Cutting the dication of 9,10-diphenylanthracene into fragments: lower bounds in the Hubbard model

The neutral parent is C₂₆H₁₈, with the SMILES c1ccc(-c2c3ccccc3c(-c3ccccc3)c3ccccc23)cc1. Its 26 carbons, numbered in that order, have one π orbital each, and the 30 bonds are 1–2–…–18, 19–20–21–22–23–24, 25–26, 1–26, 4–25, 5–24, 6–11, 12–19, 13–18 and 19–24. The Hamiltonian is H = −t Σ hᵢⱼ + U Σ nᵢ↑nᵢ↓, where hᵢⱼ = Σσ (c†ᵢσ cⱼσ + h.c.) hops along a bond. Here t = 1 and U = 4, so energies are in units of t.

We bound E₀, the lowest energy of this finite lattice model with 24 π electrons, using interacting pieces of at most six atoms.

Bounds are rounded outwards (lower ones down, upper ones up), unless marked “about”. Gaps and percentages come from the printed numbers.

From above, the best determinant found, which breaks spin symmetry with |n↑ − n↓| up to 0.75, gives −15.621 and a matrix-product state of bond dimension 300 gives E₀ ≤ −19.529, with a hopping energy of −29.6. For a lower bound, put xᵢ = nᵢ − 1 and qᵢ = xᵢ²/2. Since Σxᵢ = −2, the on-site terms equal 4Σqᵢ − 4, and any multiple μ(Σxᵢ + 2) can be subtracted. If H is cut into pieces, E₀ is at least the sum of their lowest eigenvalues, each taken over all electron numbers N and spins S (Anderson's bound).

Start with the stars (an atom and its neighbours). Each term is shared equally among those of the 26 pieces that contain it. Here μ = −1.2, which leaves a constant of −1.6. Like pieces share a row.

piece | how many | N, S | energy ≥
−0.5(h₁₂ + h₂₃) + (4/3)(q₁ + q₂ + q₃) + 0.4(x₁ + x₂ + x₃) | 10 | 2, 0 | −0.817
−0.5(h₂₃ + h₃₄) + (4/3)(q₂ + q₃) + q₄ + 0.4(x₂ + x₃) + 0.3x₄ | 8 | 2, 0 | −0.853
−0.5(h₃₄ + h₄₅ + h₄,₂₅) + (4/3)(q₃ + q₂₅) + q₄ + q₅ + 0.4(x₃ + x₂₅) + 0.3(x₄ + x₅) | 2 | 3, 1/2 | −1.118
−0.5(h₄₅ + h₅₆ + h₅,₂₄) + q₄ + q₅ + q₆ + q₂₄ + 0.3(x₄ + x₅ + x₆ + x₂₄) | 2 | 4, 1 | −1.171
−0.5(h₅₆ + h₆₇ + h₆,₁₁) + q₅ + q₆ + q₁₁ + (4/3)q₇ + 0.3(x₅ + x₆ + x₁₁) + 0.4x₇ | 4 | 3, 1/2 | −1.147

So E₀ ≥ −1.6 − 10×0.817 − 8×0.853 − 2×1.118 − 2×1.171 − 4×1.147 = −25.760. The pieces' ground states disagree: ⟨h₆₇⟩ is 0.84 in {5, 6, 7, 11} but 1.30 in {6, 7, 8} (the symmetry-averaged trial state has 1.02), and ⟨q₄⟩ is 0.089 in {4, 5, 6, 24} but 0.239 in {4, 25, 26} (the trial state has 0.155). Moving a little of a term to the piece where it contributes the higher energy raises the sum.

The next table tunes the shares, then adds a free-electron piece that spans the whole graph (its minimum is −Σ|one-electron levels|), and then lets overlapping pieces trade terms Sᵢ·Sⱼ, xᵢxⱼ and longer hops that cancel in the sum. Each entry has its own tuned μ. A linking piece is a bond that those rings miss, with its neighbours if that makes at most six.

pieces | how many | atoms in each | equal | tuned | free piece | trades | gap/hopping energy | seconds
bonds | 30 | 2 | −38.70 | −38.56 | −30.52 | −30.52 | 37% | 2.0
stars | 26 | 3–4 | −25.47 | −23.83 | −23.83 | −23.56 | 14% | 4.0
connected triples | 42 | 3 | −27.77 | −26.62 | −25.65 | −24.92 | 18% | 4.9
hexagons with linking pieces | 7 | 6 | −22.46 | −21.34 | −21.33 | −21.14 | 5.4% | 28
connected sets of four | 70 | 4 | −27.42 | −22.97 | −22.97 | −22.56 | 10% | 19
bonds with all their neighbours | 30 | 4–6 | −25.13 | −22.53 | −22.53 | −21.95 | 8.2% | 48

For the hexagons with linking pieces, the three steps remove 38%, 0.3% and 6% of the equal shares' gap. Without the free piece, the tuned bonds do worse than simply dropping U, which gives about −35.55.

Here is a whole certificate on the hexagons with linking pieces, with the shares from the column “tuned” rounded. Here μ = −1.3, which leaves a constant of −1.4. Copies are images under the symmetries of H. A piece's slack is its mean in the symmetry-averaged trial state less its bound.

piece | copies | N, S | energy ≥ | slack
−(h₁₂ + h₁,₂₆ + h₂₃ + h₂₅,₂₆) − 0.85(h₃₄ + h₄,₂₅) + 4(q₁ + q₂ + q₂₆) + 3.8(q₃ + q₂₅) + 2.25q₄ + 1.3(x₁ + x₂ + x₂₆) + 1.25(x₃ + x₂₅) + 0.75x₄ | 2 | 6, 0 | −3.620 | 0.094
−0.15(h₃₄ + h₄,₂₅) − h₄₅ − 0.95(h₅₆ + h₅,₂₄) + 0.2(q₃ + q₂₅) + 1.75q₄ + 3.9q₅ + 0.7(q₆ + q₂₄) + 0.05(x₃ + x₂₅) + 0.55x₄ + 1.25x₅ + 0.2(x₆ + x₂₄) | 2 | 4, 0 | −2.443 | 0.556
−0.05(h₅₆ + h₅,₂₄ + h₆,₁₁ + h₁₁,₁₂ + h₁₂,₁₉ + h₁₉,₂₄) + 0.1(q₅ + q₁₂) + 0.2(q₆ + q₁₁ + q₁₉ + q₂₄) + 0.05(x₅ + x₆ + x₁₁ + x₁₂ + x₁₉ + x₂₄) | 1 | 6, 0 | −0.210 | 0.077
−(h₆₇ + h₇₈ + h₈₉ + h₉,₁₀ + h₁₀,₁₁) − 0.95h₆,₁₁ + 3.1(q₆ + q₁₁) + 4(q₇ + q₈ + q₉ + q₁₀) + 1.05(x₆ + x₁₁) + 1.3(x₇ + x₈ + x₉ + x₁₀) | 2 | 6, 0 | −3.836 | 0.251

So E₀ ≥ −1.4 − 2×3.620 − 2×2.443 − 0.210 − 2×3.836 = −21.408. The slacks of all copies add up to 1.879, which is this certificate's gap, and 59% of that lies in the piece on {3, 4, 5, 6, 24, 25} and its image. The best entry in the table of all the cuts gives −21.14 ≤ E₀ ≤ −19.529.